A sum of squares for the cluster model in a field on an infinite decorated chain of three sites per cell

Each site has a spin ½ with Pauli matrices X, Y, Z, and a string is a product of these. H is the sum of h over all shifts of the site numbers by multiples of 3. Enclose the ground-state energy per cell, e₀, for
  (a) h = −2Z₁Z₃X₄Z₅Z₆Z₇ − 4Z₁X₂ − 2Z₁X₃Z₄ − 3Y₁ − 3Y₂ − 3Y₃
  (b) h = −3Z₁Z₃X₄Z₅Z₆Z₇ − 3Z₁X₂ − 3Z₁X₃Z₄ − 2X₁ − 2X₂ − 2X₃

Bounds are rounded outwards (lower ones down, upper ones up). Unless stated otherwise, percentages come from the rounded numbers as printed.

(a) Giving each term its own lowest eigenvalue, e₀ ≥ −17. The aim is to write the energy as a constant plus squares A†A, whose means cannot be negative. H is unchanged by shifts. Average the ground state over them, and write ≃ between operators that then have equal means. In A†A, two strings with real coefficients leave a cross term only if they commute, and a relative factor i reverses that. Take
  A₁ = 3 − 2Z₁X₂ − 2Y₂
    A₁² = 17 − 12Z₁X₂ − 12Y₂
  A₂ = 5 − 2Z₁Z₃X₄Z₅Z₆Z₇ − 2Z₄X₆Z₇ − 4Y₆ − iX₄X₅
    A₂†A₂ = 50 − 20Z₁Z₃X₄Z₅Z₆Z₇ − 20Z₄X₆Z₇ − 40Y₆ + 8Z₁Z₃Y₄Z₅Y₆ − 4Z₁Z₃Y₅Z₆Z₇ − 4Y₄X₅X₆Z₇ ≃ 50 − 20Z₁Z₃X₄Z₅Z₆Z₇ − 20Z₁X₃Z₄ − 40Y₃ + 8Z₁Z₃Y₄Z₅Y₆ − 4Z₁Z₃Y₅Z₆Z₇ − 4Y₁X₂X₃Z₄
  A₃ = 6 − 3Z₄X₅ − 5Y₄ + iX₄X₆Z₇ − iZ₁Z₃Z₄Z₅Z₆Z₇
    A₃†A₃ = 72 − 36Z₄X₅ − 60Y₄ + 6Y₄X₅X₆Z₇ + 6Z₁Z₃Y₅Z₆Z₇ − 10Z₄X₆Z₇ − 10Z₁Z₃X₄Z₅Z₆Z₇ + 2Z₁Z₃Y₄Z₅Y₆ ≃ 72 − 36Z₁X₂ − 60Y₁ + 6Y₁X₂X₃Z₄ + 6Z₁Z₃Y₅Z₆Z₇ − 10Z₁X₃Z₄ − 10Z₁Z₃X₄Z₅Z₆Z₇ + 2Z₁Z₃Y₄Z₅Y₆
  A₄ = 8 − 6Y₅ − 5Z₁Z₃Y₄Z₅Y₆
    A₄² = 125 − 96Y₅ − 80Z₁Z₃Y₄Z₅Y₆ ≃ 125 − 96Y₂ − 80Z₁Z₃Y₄Z₅Y₆
Let W = 22A₁² + 9A₂†A₂ + 6A₃†A₃ + A₄², and compare it with the energy term by term:
operator | coefficient in W | in 120h
Z₁Z₃X₄Z₅Z₆Z₇ | 9·(−20) + 6·(−10) = −240 | −240
Z₁X₂ | 22·(−12) + 6·(−36) = −480 | −480
Z₁X₃Z₄ | 9·(−20) + 6·(−10) = −240 | −240
Y₁ | 6·(−60) = −360 | −360
Y₂ | 22·(−12) − 96 = −360 | −360
Y₃ | 9·(−40) = −360 | −360
Z₁Z₃Y₄Z₅Y₆ | 9·8 + 6·2 − 80 = 4 | 0
Z₁Z₃Y₅Z₆Z₇ | 9·(−4) + 6·6 = 0 | 0
Y₁X₂X₃Z₄ | 9·(−4) + 6·6 = 0 | 0
1 | 22·17 + 9·50 + 6·72 + 125 = 1381 | 0
So 120h ≃ W − 1381 − 4Z₁Z₃Y₄Z₅Y₆. As ⟨W⟩ ≥ 0 and no string's mean exceeds 1 in size, e₀ ≥ (−1381 − 4)/120 = −277/24 ≥ −11.5417.

For an upper bound, start from the state with Y₁ = Y₂ = Y₃ = 1, repeated every three sites. With c = cos θ and s = sin θ, U = exp(iθG/2) has U†PU = cP + i·sPG if P anticommutes with G. Apply U, with all its repeats, in turn for
  G = X₁X₂, c₁ = 4/5, s₁ = −3/5
  G = Z₁Z₃Z₄, c₂ = 40/41, s₂ = 9/41
Only products of the fixed strings have nonzero means in the starting state, so ⟨Z₁Z₃X₄Z₅Z₆Z₇⟩ = s₁s₂² = −243/8405, ⟨Z₁X₂⟩ = −s₁ = 3/5, ⟨Z₁X₃Z₄⟩ = s₂ = 9/41, ⟨Y₁⟩ = c₁c₂² = 1280/1681, ⟨Y₂⟩ = c₁ = 4/5, ⟨Y₃⟩ = c₂ = 40/41. This gives ⟨h⟩ = −2·(−243/8405) − 4·(3/5) − 2·(9/41) − 3·(1280/1681) − 3·(4/5) − 3·(40/41) ≤ −10.3923.

Hence −11.5417 ≤ e₀ ≤ −10.3923, a gap of 11% of the trial energy's depth below the spectrum's mean (at 0). A ring of 12 sites gives −10.529 (uncertified). Of the unrounded lower bound's slack in that ring, in shares rounded to add up, the squares in turn hold 7%, 34%, 10%, 45%, and the leftover terms 4%.

(b) Term by term, e₀ ≥ −15. Average as before. Take
  A₁ = 6 − 3Z₁Z₃X₄Z₅Z₆Z₇ − 3X₅ − 2X₆
    A₁² = 58 − 36Z₁Z₃X₄Z₅Z₆Z₇ − 36X₅ − 24X₆ + 12X₅X₆ ≃ 58 − 36Z₁Z₃X₄Z₅Z₆Z₇ − 36X₂ − 24X₃ + 12X₂X₃
  A₂ = 6Z₄ − 2X₃Z₄ − 3X₂X₃Z₄ − 3iZ₁Z₃Y₄Z₅Z₆Z₇
    A₂†A₂ = 58 − 24X₃ − 36X₂X₃ − 36Z₁Z₃X₄Z₅Z₆Z₇ + 12X₂
  A₃ = 4 − X₄ − 4X₂X₃Z₄
    A₃² = 33 − 8X₄ − 32X₂X₃Z₄ ≃ 33 − 8X₁ − 32X₂X₃Z₄
  A₄ = 6 − 3Z₁X₂ − 4Z₁X₃Z₄ − 4X₁ − 2iY₁X₂ + 2X₂X₃Z₄
    A₄†A₄ = 85 − 68Z₁X₂ − 60Z₁X₃Z₄ − 36X₁ + 48X₂X₃Z₄
Let W = 3A₁² + A₂†A₂ + 3A₃² + 2A₄†A₄:
operator | in W | in 48h
Z₁Z₃X₄Z₅Z₆Z₇ | 3·(−36) − 36 = −144 | −144
Z₁X₂ | 2·(−68) = −136 | −144
Z₁X₃Z₄ | 2·(−60) = −120 | −144
X₁ | 3·(−8) + 2·(−36) = −96 | −96
X₂ | 3·(−36) + 12 = −96 | −96
X₃ | 3·(−24) − 24 = −96 | −96
X₂X₃ | 3·12 − 36 = 0 | 0
X₂X₃Z₄ | 3·(−32) + 2·48 = 0 | 0
1 | 3·58 + 58 + 3·33 + 2·85 = 501 | 0
So 48h ≃ W − 501 − 8Z₁X₂ − 24Z₁X₃Z₄. Thus e₀ ≥ (−501 − 8 − 24)/48 = −533/48 ≥ −11.1042.

For an upper bound, take the state (unnormalized, with Z = 1 on ↑), repeated every three sites:
  7|↑↑↑⟩ + 7|↑↑↓⟩ + |↑↓↑⟩ + |↑↓↓⟩ + 7|↓↑↑⟩ + 7|↓↑↓⟩ + |↓↓↑⟩ + |↓↓↓⟩ on sites 3, 4 and 8, with ⟨X₃⟩ = ⟨X₈⟩ = 1, ⟨X₄⟩ = 7/25, ⟨Z₄⟩ = ⟨X₃Z₄⟩ = 24/25, ⟨Z₃X₄⟩ = ⟨Z₃Z₄⟩ = ⟨Z₄Z₈⟩ = 0
A term's mean is the product of its parts' means in the blocks. This gives ⟨h⟩ = −3·(24/25) − 3·(24/25)·(24/25) − 2·(7/25) − 2 − 2 = −10.2048.

Hence −11.1042 ≤ e₀ ≤ −10.2048, a gap of 8.8% of the trial energy's depth below the spectrum's mean (at 0). A ring of 12 sites gives −10.928. The squares hold 47%, 16%, 4%, 21%, and the leftover terms 12%.